Quantum Max Cut on a graph with 10 vertices and 20 edges

On 10 qubits, hᵢⱼ = (1 − SWAPᵢⱼ)/2 projects on a singlet. Bound the top eigenvalue λ of Σ hᵢⱼ over the 20 edges 1–2, 1–4, 1–9, 2–3, 2–6, 2–7, 2–9, 3–4, 3–8, 4–5, 4–6, 4–8, 5–6, 5–9, 6–7, 6–10, 7–8, 8–9, 8–10, 9–10.

Bounds are rounded outwards (lower ones down, upper ones up). Percentages come from the printed bounds, and the share of λ that the matching achieves is rounded down.

Any state's score bounds λ from below. A maximum cut, {1,2,5,8,10} | {3,4,6,7,9}, misses 1–2, 3–4, 4–6, 6–7, 8–10, and scores 15/2 as a product state. Singlets on the matching 1–9, 2–7, 3–8, 4–5, 6–10 leave 1/4 on the other edges, and score 5 + 15/4 = 8.75.

From above, a star of d edges has Σh ≤ (d+1)/2, so the positive parts of 2⟨h⟩ − 1 form a fractional matching. Its dual, yᵢ + yⱼ ≥ 1 with y = 1 on {2,4,6,8,9} (0 elsewhere), gives λ ≤ (20 + 5)/2 = 12.5.

Squares of Hermitian operators are nonnegative, and expand by h² = h and {hᵢⱼ, hᵢₖ} = (hᵢⱼ + hᵢₖ − hⱼₖ)/2. Images are under the 10 symmetries generated by (2 9)(3 5)(6 8)(7 10) and (1 7)(4 8)(5 10)(6 9).
  (2 − (h₁,₂ + h₁,₄ + h₁,₉))² = 4 − 2(h₁,₂ + h₁,₄ + h₁,₉) − 0.5(h₂,₄ + h₂,₉ + h₄,₉), weight 16, 5 images
  (9 − 3(h₁,₂ + h₂,₇) − 5h₂,₃ − 2(h₂,₆ + h₂,₉))² = 81 − 27(h₁,₂ + h₂,₇) − 40h₂,₃ − 19(h₂,₆ + h₂,₉) − 7.5(h₁,₃ + h₃,₇) − 3(h₁,₆ + h₁,₉ + h₆,₇ + h₇,₉) − 4.5h₁,₇ − 5(h₃,₆ + h₃,₉) − 2h₆,₉, weight 3, 5 images
  (3 − 2(h₁,₂ + h₁,₉ + h₂,₉))² = 9 − 6(h₁,₂ + h₁,₉ + h₂,₉), weight 5, 5 images
The weighted sum is ≥ 0, with constant 5×16×4 + 5×3×81 + 5×5×9 = 1760. Dropping non-edges, each coefficient of −h should reach 152:
  10 edges like 1–2: 16×2 + 3×27 + 3×3 + 5×6 = 152
  1–4, 2–3, 5–9, 6–10, 7–8: 16×2 + 3×40 = 152
  2–6, 2–9, 4–6, 4–8, 8–9: 16×0.5 + 2×3×19 + 5×6 = 152
So λ ≤ 1760/152 < 11.5790.

Diagonalization certifies 10.42252 ≤ λ ≤ 10.42253. Measured from the lower end, the stars are 20% off and these squares 11%. At level k of a hierarchy, a semidefinite program finds the best sum of squares of degree-k polynomials in Paulis or swaps:
  Pauli level 1 (7 moments): λ ≤ 14.1241, 36% off
  swap level 1 (81 moments): λ ≤ 10.6651, 2.3% off
  Pauli level 2 (81 moments): λ ≤ 10.5026, 0.77% off
  swap level 1 plus products of two edges (374 moments, 0.6 s): λ ≤ 10.42253, <0.001% off

Uncertified ⟨h⟩ at swap level 1 (in brackets, the top eigenstate), for one edge of each symmetry class: 0.51 (0.47) on 1–2, 0.75 (0.82) on 1–4, 0.37 (0.33) on 2–6.

Total spin 5 scores 0. For each lower total spin S, the top eigenvalue, and its bound from swap level 1 with ⟨hS²⟩ = S(S+1)⟨h⟩ imposed:
  S = 4, irrep [9,1], dimension 10 − 1 = 9: x/2 ≈ 3.618, where x² − 10x + 20 = 0; bound 3.678
  S = 3, irrep [8,2], dimension 45 − 10 = 35: 6.627; bound 6.801
  S = 2, irrep [7,3], dimension 120 − 45 = 75: 8.686; bound 8.974
  S = 1, irrep [6,4], dimension 210 − 120 = 90: 9.835; bound 10.274
  S = 0, irrep [5,5], dimension 252 − 210 = 42: 10.423; bound 10.598
Only S = 0 has a bound reaching λ.

By the printed squares alone, the matching achieves 8.75/11.5790 ≥ 75.5% of λ.